Boundary terms in a cluster bound for the site-dependent Hubbard model on the two-leg ladder at n = 1

Spin-½ electrons move on an infinite one-dimensional lattice with sites A, B, C and D in each cell. Each cell's bonds, with the far end's cell offset in brackets, are of two types:
  α (legs): A–C, B–D, C–A(1), D–B(1)
  β (rungs): A–B, C–D
Each site has three bonds.

  H = −Σ_bonds t T_ij + Σ_sites (U/2) q_i²,

with T_ij = Σ_σ (c†_iσ c_jσ + h.c.) and q_i = n_i − 1. Here t = 1; U = 6 on A and D; U = 0 on B and C. There is n = 1 electron per site, and e is the ground-state energy per site.

Take the cluster A0 B0 C0 D0 A1, with sites numbered 1 to 5 in that order. Sites are named by position, so B1 is site B of cell 1. Which equalities between the means of equivalent operators raise its lower bound on e most, starting from equal weights?

Bounds are rounded outwards (lower ones down, upper ones up). Gaps and percentages come from the printed numbers.

Averaging a ground state over the lattice's symmetries keeps its energy and gives equivalent terms equal means. The equivalent sites are A ~ D and B ~ C. So if a cluster operator h has the same total coefficient, for each type of term, as one cell of H, then 4e = ⟨h⟩, which is at least the lowest level λ of h over all sectors of particle number and Sᶻ. Particle–hole symmetry makes a chemical potential unnecessary. A cluster's means refer to the lowest state of h, or to a mixture if there are several. The cluster has the bonds α 13 24 35, β 12 34. Equal weights give
  h = −(4/3)(T_13 + T_24 + T_35) − (T_12 + T_34) + 2(q_1² + q_4² + q_5²),
and e ≥ −1.2331. The largest sector has 100 states. Some of the means that should agree are (uncertified)
  q_1² 0.207, q_4² 0.282, q_5² 0.287;
  T_13 0.860, T_24 1.477, T_35 1.575;
  T_12 0.778, T_34 0.489.

Upper bounds come from trial states. Uncorrelated sites, filled at random so as to minimize just the on-site terms, have energy 0. A Hartree–Fock state (local spins up to 0.31, hardly any net spin) gives e ≤ −0.7658. Matrix-product states of bond dimension 16, 40 and 100 give e ≤ −0.8360, −0.8709 and −0.8837. A gap is the distance from a lower bound to −0.8837, relative to the energy 0.8837 gained over the uncorrelated sites.

If operators F and G are equivalent in the lattice, a multiple of F − G may be added to h, and the best one forces ⟨F⟩ = ⟨G⟩. We write S_i for the spin at i, X_ij = Σ_σ (c†_iσ c_jσ + h.c.)(n_i,−σ − ½), Y_ij = Σ_σ (c†_iσ c_jσ + h.c.)(n_i,−σ − n_j,−σ)² and R_kij = c†_k↑ c†_k↓ (c_i↓ c_j↑ + c_j↓ c_i↑) + h.c. For the five types of operator whose means disagree most, among simple ones on up to three orbitals, imposing just the most violated relation gives
  Y_35 − Y_13, with mean 0.796: e ≥ −1.2075;
  T_35 − T_13, with mean 0.715: e ≥ −1.2081;
  Y_12 − Y_34, with mean 0.303: e ≥ −1.2244;
  T_12 − T_34, with mean 0.289: e ≥ −1.2279;
  S_1·S_3 − S_3·S_5, with mean 0.257: e ≥ −1.2097.
Each step below makes such trials and keeps the best, reoptimizing all coefficients. An arrow is a translation, and ~ another symmetry.
step | F | G | their sites | ⟨F⟩, ⟨G⟩ before | both after | lower bound | its rise as a share of the starting gap
1 | Y_35 | Y_13 | C0 A1 ~ A0 C0 | 1.404, 0.608 | 1.061 | −1.2075 | 7.3%
2 | X_14 | X_54 | A0 D0 ~ A1 D0 | 0.154, −0.023 | 0.069 | −1.1749 | 9.3%
3 | X_41 | X_45 | D0 A0 ~ D0 A1 | 0.114, −0.019 | 0.039 | −1.1642 | 3.1%
4 | S_1·S_3 | S_2·S_4 | A0 C0 ~ B0 D0 | −0.255, −0.463 | −0.299 | −1.1362 | 8.0%
5 | q_4² | q_5² | D0 ~ A1 | 0.330, 0.206 | 0.253 | −1.1272 | 2.6%
6 | q_3² T_12 | q_2² T_34 | C0 A0 B0 ~ B0 C0 D0 | 0.274, 0.086 | 0.166 | −1.1174 | 2.8%
7 | S_3·S_4 | S_1·S_2 | C0 D0 ~ A0 B0 | −0.022, −0.103 | −0.046 | −1.1108 | 1.9%
8 | S_3·S_5 | S_1·S_3 | C0 A1 ~ A0 C0 | −0.222, −0.286 | −0.250 | −1.1067 | 1.2%
9 | R_214 | R_314 | B0 A0 D0 ~ C0 A0 D0 | 0.206, 0.130 | 0.144 | −1.1042 | 0.7%

At step 2 the largest mismatch, 0.376 between Y_24 and Y_13, would have gained 0.0165, against 0.0326 for the one kept. Steps 1, 2, 3, 4, 6, 7, 8 and 9 bring in operators that h did not contain. Rounded to three decimals, the final certificate adds to h
  0.268(Y_35 − Y_13) + 0.72(X_14 − X_54) + 0.824(X_41 − X_45) + 1.254(S_1·S_3 − S_2·S_4) + 0.921(q_4² − q_5²) + 0.253(q_3² T_12 − q_2² T_34) + 0.68(S_3·S_4 − S_1·S_2) + 0.585(S_3·S_5 − S_1·S_3) + 0.176(R_214 − R_314).
With 0, 1, 2, … electrons the lowest levels are about 6.00, 1.44, −1.98, −3.96, −4.417, −4.417, −4.417, −3.96, −1.98, 1.44, 6.00. The proved minimum gives e ≥ −4.4170/4 ≥ −1.1043. A separate certificate, not shown, has less rounded coefficients, and its own minimum over all particle numbers gives −1.1042.

Optimizing the weights of H's terms imposes 5 relations and gives −1.1799. Whole families, with P_ij = c†_i↑ c†_i↓ c_j↓ c_j↑ + h.c. and S_ij = ½ c†_i σ c_j + h.c. (σ being the Pauli matrices), add to that:
family | more relations | lower bound | share of that gap closed
+ X_ij | 5 | −1.1306 | 17%
+ q_k² S_i·S_j | 11 | −1.1447 | 12%
+ q_k² T_ij | 7 | −1.1450 | 12%
+ S_i·S_j | 4 | −1.1563 | 8.0%
+ S_k·S_ij | 4 | −1.1609 | 6.4%
+ R_kij | 4 | −1.1619 | 6.1%
+ q_k T_ij | 4 | −1.1647 | 5.1%
+ q_i² | 1 | −1.1710 | 3.0%
+ Y_ij | 3 | −1.1718 | 2.7%
+ q_i² q_j² | 4 | −1.1749 | 1.7%
+ P_ij | 4 | −1.1755 | 1.5%
+ q_i q_j | 4 | −1.1770 | 1.0%
+ the families on up to two orbitals together | 25 | −1.1000 | 27%
+ the families on up to three orbitals together | 55 | −1.0943 | 29%
The first eight families' largest mismatches at the optimized weights are X_41 0.185 against X_45 −0.013; q_2² S_1·S_3 −0.062 against q_3² S_2·S_4 −0.109; q_3² T_24 0.496 against q_2² T_13 0.361; S_3·S_4 −0.080 against S_1·S_2 −0.141; S_1·S_45 0.038 against S_5·S_14 −0.080; R_345 0.218 against R_214 0.165; q_2 T_14 −0.165 against q_3 T_45 −0.218; q_3² 0.420 against q_2² 0.322.
The last row took 0.8 s from a warm start, and the nine chosen relations reach 93% of its gain over their starting point.

The gap 0.2106 of the best bound splits among the terms of H by the difference of their uncertified means:
term | coefficient per site | mean in the bound | in the best trial state | part of the gap
q_i² on A and D | 1.5 | 0.2706 | 0.2495 | −0.0317
T_ij on α bonds | −1 | 1.2340 | 0.9416 | 0.2924
T_ij on β bonds | −0.5 | 0.5324 | 0.6327 | −0.0502
These approximate parts add up to 0.2105.

Result: −1.0943 ≤ e ≤ −0.8837, a gap of 24%. The lower bound comes from adding the families on up to three orbitals together, by a separate certificate that is not shown. The best mean-field energy found, −0.7658, is too high by 0.1179 to 0.3285.